Glauber dynamics of the three-state Potts model on the martini lattice

Every site of the martini lattice, a honeycomb with every second site replaced by a triangle (each triangle site has 2 triangle bonds and 1 linking bond; each lone site has 3 linking bonds) has a colour a, b or c. A configuration's weight has a factor 3/2 per triangle bond with equal colours and 1/3 per linking bond with equal colours. At rate 1 each site is redrawn given the rest. Bound the generator's least nonzero decay rate Δ, for all large periodic systems whose sides are multiples of 6 cells.

All bounds and ranges are rounded outwards (lower limits down, upper ones up). The percentage width comes from the printed bounds.

Dobrushin's bound. A one-site difference between two coupled copies heals at rate 1. It spreads to a neighbour no faster than its influence, the total variation by which it changes that neighbour's law. So Δ ≥ 1 − Σ influence. Throughout, outside neighbours are treated as independent, even if shared or adjacent, which only adds cases. A site's law, as one neighbour (the partner) changes, with one row for each value of its odds, up to symmetry:
other neighbours | odds a:b:c without the partner | odds if the partner is a, b, c | influence
triangle site, triangle bond:
triangle a, linking b | 9:2:6 | 27:4:12, 3:1:2, 9:2:9 | 153/860
triangle a, linking a | 1:2:2 | 3:4:4, 1:3:2, 1:2:3 | 1/6
triangle site, linking bond:
triangle ab | 3:3:2 | 1:3:2, 3:1:2, 9:9:2 | 1/3
triangle aa | 9:4:4 | 3:4:4, 27:4:12, 27:12:4 | 168/473
lone site, linking bond:
linking ab | 1:1:3 | 1:3:9, 3:1:9, 1:1:1 | 14/39
linking aa | 1:9:9 | 1:27:27, 1:3:9, 1:9:3 | 6/13
Here weighting triangle and lone sites 11:13 multiplies each term by the neighbour's weight over the site's, and 1 − max(2·153/860 + (13/11)·6/13, (33/13)·168/473) gives Δ ≥ 55/559.

Pairs. Minus the generator is a sum H of projectors hₓ = 1 − (conditional average over site x), which commute unless adjacent, so H² ≥ H + Σ{h,h′} over bonds. Also {h,h′} ≥ −c(th + h′/t) for any t > 0, with c the two sites' maximal correlation given the rest. The largest distinct values:
bond | their odds without each other | joint weights | c²
triangle | 1:2:2, 1:2:2 | [[3,4,4], [4,12,8], [4,8,12]] | 1/36
triangle | 1:2:2, 2:9:6 | [[3,9,6], [4,27,12], [4,18,18]] | 0.0291
triangle | 9:2:6, 9:2:6 | [[81,12,36], [12,4,8], [36,8,36]] | 0.0305
triangle | 9:2:6, 6:2:9 | [[27,6,27], [4,2,6], [12,4,27]] | 0.0304
linking | 9:4:4, 9:1:9 | [[81,27,243], [108,4,108], [108,12,36]] | 0.146
linking | 9:4:4, 3:1:1 | [[27,27,27], [36,4,12], [36,12,4]] | 0.128
linking | 3:3:2, 1:9:9 | [[1,27,27], [3,9,27], [2,18,6]] | 0.120
linking | 3:3:2, 9:9:1 | [[27,81,9], [81,27,9], [54,54,2]] | 2/13
So c ≤ 0.1747 on triangle bonds and 0.3923 on linking bonds. Then weighting triangle and lone sites 14:19 multiplies each term by the neighbour's weight over the site's, and 1 − max(2·0.1747 + (19/14)·0.3923, (42/19)·0.3923) gives Δ ≥ 0.118.

The coefficient of h may depend on the other sites, which h leaves alone. An exact check shows {h,h′} + ah + a′h′ ≥ 0 with these a, listed by the site's odds without its partner, for partner a, b, c:
triangle site, triangle bond: 1:2:2 → 0.09, 0.2, 0.2; 9:2:6 → 0.19, 0.06, 0.25; 9:6:2 → 0.19, 0.25, 0.06; 2:9:6 → 0.06, 0.19, 0.25; 2:1:2 → 0.2, 0.09, 0.2; 6:9:2 → 0.25, 0.19, 0.06; 2:6:9 → 0.06, 0.25, 0.19; 6:2:9 → 0.25, 0.06, 0.19; 2:2:1 → 0.2, 0.2, 0.09
lone site, linking bond: 1:9:9 → 0.27, 0.32, 0.32; 1:1:3 → 0.24, 0.24, 0.27; 1:3:1 → 0.24, 0.27, 0.24; 9:1:9 → 0.32, 0.27, 0.32; 3:1:1 → 0.27, 0.24, 0.24; 9:9:1 → 0.32, 0.32, 0.27
triangle site, linking bond: 9:4:4 → 0.63, 0.42, 0.42; 3:3:2 → 0.55, 0.55, 0.29; 3:2:3 → 0.55, 0.29, 0.55; 4:9:4 → 0.42, 0.63, 0.42; 2:3:3 → 0.29, 0.55, 0.55; 4:4:9 → 0.42, 0.42, 0.63
Over its bonds, a site's a add up, for example, to 0.2 + 0.06 + 0.55 = 0.81 amid triangle ab, linking a (triangle); 0.2 + 0.06 + 0.55 = 0.81 amid triangle ac, linking a (triangle); 0.06 + 0.2 + 0.55 = 0.81 amid triangle ab, linking b (triangle); 0.06 + 0.2 + 0.55 = 0.81 amid triangle ac, linking c (triangle); 0.2 + 0.06 + 0.55 = 0.81 amid triangle bc, linking b (triangle); 0.06 + 0.2 + 0.55 = 0.81 amid triangle bc, linking c (triangle); 0.27 + 0.27 + 0.27 = 0.81 amid linking abc (lone). The largest possible sum is 0.81, so Δ ≥ 0.19.

Clusters. A semidefinite program shares the products in H² among the bonds and the connected sets of k sites, so that each set's Σb{h,h′} + Σah is ≥ 0 for every boundary. Then Δ ≥ 1 − Σa, summed over the sets that contain a site.
k | shapes | boundary cases | Δ ≥ (each a constant) | Δ ≥ (each a depends on the neighbours) | unknowns in the latter | seconds
2 | 2 | 81 | 0.123 | 0.211 | 63 | 0.2
3 | 3 | 316 | 0.240 | 0.269 | 195 | 8
Without the positive products of non-neighbours, k = 3 gives 0.248.

Upper bound. Δ ≤ ⟨H²⟩/⟨H⟩ for any test function. Take Σεₓuₓ, with u = 1, 0, 0 on a, b, c and ε changing sign across linking bonds only, of size 2:3 on triangle and lone sites. With dₓ = hₓuₓ, the ratio is 1 + 2Σ_bonds Re(ε*ε′)⟨dd′⟩/Σ_sites |ε|²⟨d²⟩. Each average lies between its extremes over all boundary conditions of a surrounding patch:
patch | ⟨d²⟩ triangle | ⟨d²⟩ lone | ⟨dd′⟩ triangle | ⟨dd′⟩ linking | Δ ≤
6 sites (0.04 s) | 0.166 to 0.223 | 0.129 to 0.189 | −0.0331 to −0.0177 | 0.0337 to 0.0528 | 0.626
10 sites (0.1 s) | 0.183 to 0.21 | 0.158 to 0.182 | −0.0288 to −0.0227 | 0.039 to 0.051 | 0.532
12 sites (0.8 s) | 0.185 to 0.206 | 0.159 to 0.18 | −0.0282 to −0.0229 | 0.0427 to 0.0501 | 0.491
Per cell, the last is 1 + (−24·0.0229 − 36·0.0427)/(12·0.206 + 9·0.18). So 0.269 ≤ Δ ≤ 0.491, a width of 45% of the upper bound.